Testing twelve moments of three boson modes

The a are boson annihilation operators. Does any state have these means?
  (a) ⟨a₂†a₂⟩ = 0.4, ⟨a₃†a₃⟩ = 0.4, ⟨a₂²a₃²⟩ = 0.2, ⟨a₃†a₂³⟩ = −0.2, ⟨a₃†³a₂⟩ = 0.5, ⟨a₂†²a₂²⟩ = 0.2, ⟨a₃†²a₃²⟩ = 0.4, ⟨a₂†a₁a₂²⟩ = 0.3, ⟨a₂†²a₁a₃⟩ = 0.2, ⟨a₂†a₃†²a₁⟩ = −0.4, ⟨a₁†a₂†a₁a₂⟩ = 0.7, ⟨a₂†a₃†a₂a₃⟩ = 0.5
  (b) ⟨a₂†a₂⟩ = 0.75, ⟨a₃†a₃⟩ = 0.2, ⟨a₂²a₃²⟩ = −0.2, ⟨a₃†a₂³⟩ = −0.3, ⟨a₃†³a₂⟩ = −0.2, ⟨a₂†²a₂²⟩ = 0.7, ⟨a₃†²a₃²⟩ = 0.3, ⟨a₂†a₁a₂²⟩ = 0.4, ⟨a₂†²a₁a₃⟩ = 0.3, ⟨a₂†a₃†²a₁⟩ = 0.2, ⟨a₁†a₂†a₁a₂⟩ = 0.2, ⟨a₂†a₃†a₂a₃⟩ = 0.15
  (c) ⟨a₂†a₂⟩ = 0.86, ⟨a₃†a₃⟩ = 0.2, ⟨a₂²a₃²⟩ = 0, ⟨a₃†a₂³⟩ = 0.3, ⟨a₃†³a₂⟩ = 0, ⟨a₂†²a₂²⟩ = 0.64, ⟨a₃†²a₃²⟩ = 0.26, ⟨a₂†a₁a₂²⟩ = 0, ⟨a₂†²a₁a₃⟩ = −0.4, ⟨a₂†a₃†²a₁⟩ = 0, ⟨a₁†a₂†a₁a₂⟩ = 0.04, ⟨a₂†a₃†a₂a₃⟩ = 0.04
  (d) ⟨a₂†a₂⟩ = 0.46, ⟨a₃†a₃⟩ = 0.4, ⟨a₂²a₃²⟩ = −0.2, ⟨a₃†a₂³⟩ = −0.1, ⟨a₃†³a₂⟩ = 0, ⟨a₂†²a₂²⟩ = 0.08, ⟨a₃†²a₃²⟩ = 0.32, ⟨a₂†a₁a₂²⟩ = 0.2, ⟨a₂†²a₁a₃⟩ = 0.12, ⟨a₂†a₃†²a₁⟩ = 0, ⟨a₁†a₂†a₁a₂⟩ = 0.18, ⟨a₂†a₃†a₂a₃⟩ = 0.12

(a) For A = x₁·a₁†a₂ + x₂·a₂†a₃ + x₃·a₂² + x₄·a₃†² with real x, every state has ⟨A†A⟩ = xᵀMx ≥ 0. Here Mᵢⱼ is the real part of ⟨Oᵢ†Oⱼ⟩, for the operators O in A. The given means are real, so the adjoint of each operator has the same mean:
  M₁₁ = ⟨a₂†a₂⟩ + ⟨a₁†a₂†a₁a₂⟩; M₁₂ = ⟨a₂†²a₁a₃⟩; M₁₃ = ⟨a₂†a₁a₂²⟩; M₁₄ = ⟨a₂†a₃†²a₁⟩
  M₂₂ = ⟨a₃†a₃⟩ + ⟨a₂†a₃†a₂a₃⟩; M₂₃ = ⟨a₃†a₂³⟩; M₂₄ = ⟨a₃†³a₂⟩
  M₃₃ = ⟨a₂†²a₂²⟩; M₃₄ = ⟨a₂²a₃²⟩
  M₄₄ = 2 + 4⟨a₃†a₃⟩ + ⟨a₃†²a₃²⟩
With the given numbers, M = [[1.1, 0.2, 0.3, −0.4], [0.2, 0.9, −0.2, 0.5], [0.3, −0.2, 0.2, 0.2], [−0.4, 0.5, 0.2, 4]]. No principal 2 × 2 minor is negative. Completing squares,
  10xᵀMx = (1/2)(3x₁ − 2x₂ + 2x₃ + 2x₄)² + (1/7)(5x₁ + 7x₂ + 7x₄)² + (1/31)(−12x₁ + 31x₄)² − (745/434)x₁².

The squared forms are independent, so a negative coefficient makes xᵀMx negative for some x, and no state has these means. For example, A = 2a₁†a₂ − 5a₂² − 2a₂†a₃ + a₃†² demands 2 + 4⟨a₂†a₂⟩ + 8⟨a₃†a₃⟩ + 4⟨a₂†a₃†²a₁⟩ − 20⟨a₂†a₁a₂²⟩ − 8⟨a₂†²a₁a₃⟩ + 4⟨a₁†a₂†a₁a₂⟩ − 4⟨a₃†³a₂⟩ − 10⟨a₂²a₃²⟩ + 20⟨a₃†a₂³⟩ + 4⟨a₂†a₃†a₂a₃⟩ + 25⟨a₂†²a₂²⟩ + ⟨a₃†²a₃²⟩ ≥ 0, but 2 + 4·0.4 + 8·0.4 + 4·(−0.4) − 20·0.3 − 8·0.2 + 4·0.7 − 4·0.5 − 10·0.2 + 20·(−0.2) + 4·0.5 + 25·0.2 + 0.4 = −0.2.

(b) With the given numbers, M = [[0.95, 0.3, 0.4, 0.2], [0.3, 0.35, −0.3, −0.2], [0.4, −0.3, 0.7, −0.2], [0.2, −0.2, −0.2, 3.1]]. Completing squares,
  20xᵀMx = (1/7)(6x₁ + 7x₂ − 6x₃ − 4x₄)² + (2/217)(46x₁ + 31x₃ − 26x₄)² + (2/25699)(286x₁ + 829x₄)² − (9957/829)x₁².

No state has these means: A = a₁†a₂ − a₂² − 2a₂†a₃ demands ⟨a₂†a₂⟩ + 4⟨a₃†a₃⟩ − 2⟨a₂†a₁a₂²⟩ − 4⟨a₂†²a₁a₃⟩ + ⟨a₁†a₂†a₁a₂⟩ + 4⟨a₃†a₂³⟩ + 4⟨a₂†a₃†a₂a₃⟩ + ⟨a₂†²a₂²⟩ ≥ 0, but 0.75 + 4·0.2 − 2·0.4 − 4·0.3 + 0.2 + 4·(−0.3) + 4·0.15 + 0.7 = −0.15.

(c) With the given numbers, M = [[0.9, −0.4, 0, 0], [−0.4, 0.24, 0.3, 0], [0, 0.3, 0.64, 0], [0, 0, 0, 3.06]]. Completing squares,
  50xᵀMx = 153x₄² + (5/9)(9x₁ − 4x₂)² + (1/252)(28x₂ + 135x₃)² − (1129/28)x₃².

No state has these means: A = a₁†a₂ − a₂² + 2a₂†a₃ demands ⟨a₂†a₂⟩ + 4⟨a₃†a₃⟩ − 2⟨a₂†a₁a₂²⟩ + 4⟨a₂†²a₁a₃⟩ + ⟨a₁†a₂†a₁a₂⟩ − 4⟨a₃†a₂³⟩ + 4⟨a₂†a₃†a₂a₃⟩ + ⟨a₂†²a₂²⟩ ≥ 0, but 0.86 + 4·0.2 + 4·(−0.4) + 0.04 − 4·0.3 + 4·0.04 + 0.64 = −0.3.

(d) With the given numbers, M = [[0.64, 0.12, 0.2, 0], [0.12, 0.52, −0.1, 0], [0.2, −0.1, 0.08, −0.2], [0, 0, −0.2, 3.92]]. Completing squares,
  50xᵀMx = (1/49)(−5x₃ + 98x₄)² + (1/8)(16x₁ + 3x₂ + 5x₃)² + (11/5096)(−245x₂ + 13x₃)² − (1361/13)x₂².

No state has these means: A = a₁†a₂ − 3a₂² − a₂†a₃ demands ⟨a₂†a₂⟩ + ⟨a₃†a₃⟩ − 6⟨a₂†a₁a₂²⟩ − 2⟨a₂†²a₁a₃⟩ + ⟨a₁†a₂†a₁a₂⟩ + 6⟨a₃†a₂³⟩ + ⟨a₂†a₃†a₂a₃⟩ + 9⟨a₂†²a₂²⟩ ≥ 0, but 0.46 + 0.4 − 6·0.2 − 2·0.12 + 0.18 + 6·(−0.1) + 0.12 + 9·0.08 = −0.16.